Diamagnetism and the Landau bound combined

(a) A particle in the plane has H = Π² + V, where Π = p − A and ħ = 2m = 1. The field curl A is B = 3r/2 + 2, and V = r⁴/2. Enclose its lowest energy E₀ over all angular momenta.
(b) As in (a), with V = r⁴.
(c) As in (a), with V = 3r⁴.

Bounds are rounded outwards (lower ones down, upper ones up). Gaps and percentages come from the rounded numbers as printed.

(a) As [Π₁, Π₂] = iB, Π² − B is a square. By the diamagnetic inequality also Π² ≥ div W − W² for any radial field W, with div W = W′ + W/r. Mixing them in shares θ and 1 − θ gives H ≥ U = V + θB + (1 − θ)(div W − W²).

θ = 1 has U = r⁴/2 + 3r/2 + 2, and so E₀ ≥ 2.

θ = 0 with W = r²/6 + r has
  U = r⁴/2 + (−r⁴/36 − r³/3 − r² + r/2 + 2) = 17r⁴/36 − r³/3 − r² + r/2 + 2
  U − 31/20 = 17r⁴/36 − r³/3 − r² + r/2 + 9/20 = r(r − 6/5)²(17r/36 + 4/5) + (6/25)(r − 163/120)² + 431/60000 ≥ 0
so E₀ ≥ 31/20 = 1.55.

θ = 3/4 with W = 2r + 1/5 has
  U = r⁴/2 + (3/4)(3r/2 + 2) + (1/4)(−4r² − 4r/5 + 99/25 + 1/(5r)) = r⁴/2 − r² + 37r/40 + 249/100 + 1/(20r)
  r(U − 141/50) = r⁵/2 − r³ + 37r²/40 − 33r/100 + 1/20 = (r − 1/2)²[(1/2)r(r − 1/2)² + (r − 3/8)² + 11/320] + r/800 + 1/160 ≥ 0
so E₀ ≥ 141/50 = 2.82.

Upper bound. Take A azimuthal, of size r²/2 + r. Radial states see the potential 3r⁴/4 + r³ + r². The state ψ = e^(−a²r²/2) has ⟨rⁿ⁺²⟩/⟨rⁿ⟩ = (n + 2)/(2a²) and ⟨r⟩ = √π/(2a), and kinetic energy a². So ⟨H⟩ = a² + 3/(2a⁴) + 3√π/(4a³) + 1/a², which has a minimum near a = 1.41, and a = 7/5 gives E₀ ≤ 49/25 + 1875/4802 + 375√π/1372 + 25/49 < 3.346.

So 2.820 ≤ E₀ ≤ 3.346, a gap of 17% of ⟨Π²⟩ (3.08). Numerically (uncertified) E₀ ≈ 3.3286. On the same scale the lower bounds 2.000, 1.550 and 2.820 miss it by 43%, 58% and 17%, and the upper by 0.56%.

(b) θ = 1 has U = r⁴ + 3r/2 + 2, and so E₀ ≥ 2.

θ = 0 with W = r²/5 + 6r/5 has
  U = r⁴ + (−r⁴/25 − 12r³/25 − 36r²/25 + 3r/5 + 12/5) = 24r⁴/25 − 12r³/25 − 36r²/25 + 3r/5 + 12/5
  U − 2 = 24r⁴/25 − 12r³/25 − 36r²/25 + 3r/5 + 2/5 = (r − 1)²(24r²/25 + 7r/5 + 2/5) + r³/25 ≥ 0
so E₀ ≥ 2.

θ = 3/4 with W = 7r/3 + 1/6 has
  U = r⁴ + (3/4)(3r/2 + 2) + (1/4)(−49r²/9 − 7r/9 + 167/36 + 1/(6r)) = r⁴ − 49r²/36 + 67r/72 + 383/144 + 1/(24r)
  r(U − 23/8) = r⁵ − 49r³/36 + 67r²/72 − 31r/144 + 1/24 = (961/3456)(r − 12/31)² + r³(r − 2/3)² + (4/3)r²(r − 65/96)² + 95r²/2304 ≥ 0
so E₀ ≥ 23/8 = 2.875.

Upper bound. Take A azimuthal, of size r²/2 + r. Radial states see the potential 5r⁴/4 + r³ + r². The state ψ = e^(−a²r²/2) has ⟨rⁿ⁺²⟩/⟨rⁿ⟩ = (n + 2)/(2a²) and ⟨r⟩ = √π/(2a), and kinetic energy a². So ⟨H⟩ = a² + 5/(2a⁴) + 3√π/(4a³) + 1/a², which has a minimum near a = 1.47, and a = 3/2 gives E₀ ≤ 9/4 + 40/81 + 2√π/9 + 4/9 = 1033/324 + 2√π/9 < 3.583.

So 2.875 ≤ E₀ ≤ 3.583, a gap of 23% of ⟨Π²⟩ (3.14). Numerically (uncertified) E₀ ≈ 3.5554. On the same scale the lower bounds 2.000, 2.000 and 2.875 miss it by 50%, 50% and 22%, and the upper by 0.88%.

(c) θ = 1 has U = 3r⁴ + 3r/2 + 2, and so E₀ ≥ 2.

θ = 0 with W = 3r²/5 + 8r/5 has
  U = 3r⁴ + (−9r⁴/25 − 48r³/25 − 64r²/25 + 9r/5 + 16/5) = 66r⁴/25 − 48r³/25 − 64r²/25 + 9r/5 + 16/5
  U − 123/40 = 66r⁴/25 − 48r³/25 − 64r²/25 + 9r/5 + 1/8 = (r − 7/8)²(66r²/25 + 27r/10 + 199/2080) + (5/104)(r − 83/80)² ≥ 0
so E₀ ≥ 123/40 > 3.07.

θ = 1/2 with W = 2r²/3 + 7r/3 has
  U = 3r⁴ + (1/2)(3r/2 + 2) + (1/2)(−4r⁴/9 − 28r³/9 − 49r²/9 + 2r + 14/3) = 25r⁴/9 − 14r³/9 − 49r²/18 + 7r/4 + 10/3
  U − 248/75 = 25r⁴/9 − 14r³/9 − 49r²/18 + 7r/4 + 2/75 = (r − 4/5)²(25r²/9 + 545r/192 + 1/24) + 29r³/576 ≥ 0
so E₀ ≥ 248/75 > 3.30.

Upper bound. Take A azimuthal, of size r²/2 + r. Radial states see the potential 13r⁴/4 + r³ + r². The state ψ = e^(−a²r²/2) has ⟨rⁿ⁺²⟩/⟨rⁿ⟩ = (n + 2)/(2a²) and ⟨r⟩ = √π/(2a), and kinetic energy a². So ⟨H⟩ = a² + 13/(2a⁴) + 3√π/(4a³) + 1/a², which has a minimum near a = 1.63, and a = 5/3 gives E₀ ≤ 25/9 + 1053/1250 + 81√π/500 + 9/25 < 4.27.

So 3.30 ≤ E₀ ≤ 4.27, a gap of 29% of ⟨Π²⟩ (3.40). Numerically (uncertified) E₀ ≈ 4.223. On the same scale the lower bounds 2.00, 3.07 and 3.30 miss it by 65%, 34% and 27%, and the upper by 1.4%.